Positive kernels for the spin-3/2 chain with Heisenberg couplings 2/(r(r + 1))

Each site n ∈ ℤ has a spin Sₙ of length 3/2 (ħ = 1), and

H = Σₙ Σᵣ J(r) Sₙ·Sₙ₊ᵣ,

with J(r) = 2/(r(r + 1)) for every r ≥ 1. Bound the ground-state energy per site, e, with no cut-off on the range.

Bounds are rounded outwards (lower ones down, upper ones up), and each term of a lower bound, such as the self-energy, is rounded down. Gaps and percentages come from the printed numbers.

For a block of ℓ adjacent spins with total spin T, let Q(ℓ) = T² ≥ 0. Summed over positions, it holds each pair at distance r < ℓ with weight 2(ℓ − r), and each Sₙ² with weight ℓ. Since J = 1, 1/3, 1/6, 1/10, 1/15, 1/21, … is convex, the numbers a(ℓ) = [J(ℓ − 1) − 2J(ℓ) + J(ℓ + 1)]/2 are positive: a(4) = 1/60, a(5) = 1/140, a(6) = 1/280, a(7) = 1/504, …. Per site, the sum of a(ℓ)Q(ℓ) over ℓ ≥ 4 is ½G(0) Sₙ² + Σᵣ G(r) Sₙ·Sₙ₊ᵣ, where G equals J for r ≥ 3 and continues inwards along a straight line, G(2) = 7/30, G(1) = 3/10 and G(0) = 11/30. G is called a positive kernel because this operator is nonnegative. Odd blocks have half-integer spin and Q ≥ 3/4, so it is even at least (3/4)[a(5) + a(7) + …] ≥ 0.0080.

Taking that operator out of H leaves J − G = 7/10 at r = 1 and 1/10 at r = 2, and the self-energy −(11/60) Sₙ² = −11/16. Apart from that constant, this is the sum of the translates of

K = (7/20) (S₁·S₂ + S₂·S₃) + (1/10) S₁·S₃,

and so at least K's lowest level per site. The sectors of K begin at −1.65 for total spin ½ (2 multiplets), −1.875 for 3/2 (4), −1 for 5/2 (3), 0.225 for 7/2 (2) and 1.8 for 9/2 (1). So e ≥ −1.875 − 0.6875 + 0.008 = −2.5545.

A matrix-product state of bond dimension 24, with blocks of over 49 spins bounded piecewise by Cauchy–Schwarz, gives e ≤ −2.396. It has ⟨Q(4)⟩ = 2.33, ⟨Q(5)⟩ = 3.29, ⟨Q(6)⟩ = 2.55, ⟨Q(7)⟩ = 3.24 and ⟨Q(12)⟩ = 2.84. Its Σ a(ℓ)[⟨Q(ℓ)⟩ − min Q(ℓ)] over 4 ≤ ℓ ≤ 49 is 0.081, which is 51% of the gap from −2.396 down to −2.5545.

Using only blocks with ℓ ≥ 6 gives G(0), …, G(4) ≈ 0.1619, 0.1429, 0.1238, 0.1048, 0.0857, so J − G ≈ 0.8571, 0.2095, 0.0619, 0.0143. Sharing each remaining term unevenly among its copies on five spins gives

K = 0.14 S₁·S₂ + 0.28 S₂·S₃ + 0.2971 S₃·S₄ + 0.14 S₄·S₅ + 0.06 S₁·S₃ + 0.0895 S₂·S₄ + 0.06 S₃·S₅ + 0.03095 S₁·S₄ + 0.03095 S₂·S₅ + 0.0143 S₁·S₅.

The lowest sectors of K begin at −2.102 for total spin ½, −2.1605 for 3/2, −1.892 for 5/2 and −1.522 for 7/2. So e ≥ −2.1605 − 0.3036 (self-energy) + 0.0027 (odd blocks) − 0.0004 (rounding of the couplings) = −2.4618.

Below, couplings that fit in a cluster are bounded by minimizing over density matrices with equal left and right marginals. The longer ones are each set to their least value, −3.75 J(r), or absorbed in a kernel that equals J at those distances. It is the straight line, or an optimized one that may hold any squares of weighted sums of 25 adjacent spins and reweight the odd blocks. A gap is the distance to −2.396 as a fraction of |e| ≈ 2.396.

spins | ΣJ beyond the cluster | bond by bond | gap | straight line | gap | optimized | gap | its time
3 | 0.67 | −5.00001 | 109% | −2.5545 | 6.6% | −2.516 | 5.0% | 0.1 s
4 | 0.50 | −4.62501 | 93% | −2.5545 | 6.6% | −2.516 | 5.0% | 0.2 s
5 | 0.40 | −3.959 | 65% | −2.461 | 2.7% | −2.447 | 2.1% | 0.4 s
6 | 0.33 | −3.803 | 59% | −2.461 | 2.7% | −2.447 | 2.1% | 7 s

Altogether −2.447 ≤ e ≤ −2.396. The lower bound comes from the table's optimized entry for five spins, by a separate certificate that is not printed. On six spins the optimized kernel leaves a gap of 0.051, 28 times smaller than the 1.407 from bounding far bonds one by one. The kernels there, and the uncertified means of Sₙ·Sₙ₊ᵣ, are:

r | J | straight-line G | optimized G | mean with the optimized G | in the trial state
0 | – | 0.119 | 0.156 | – | –
1 | 1.0 | 0.107 | 0.148 | −2.890 | −2.813
2 | 0.33 | 0.095 | 0.131 | 1.916 | 1.699
3 | 0.17 | 0.083 | 0.111 | −1.803 | −1.296
4 | 0.10 | 0.071 | 0.088 | 1.916 | 1.012
5 | 0.067 | 0.060 | 0.066 | −2.890 | −0.848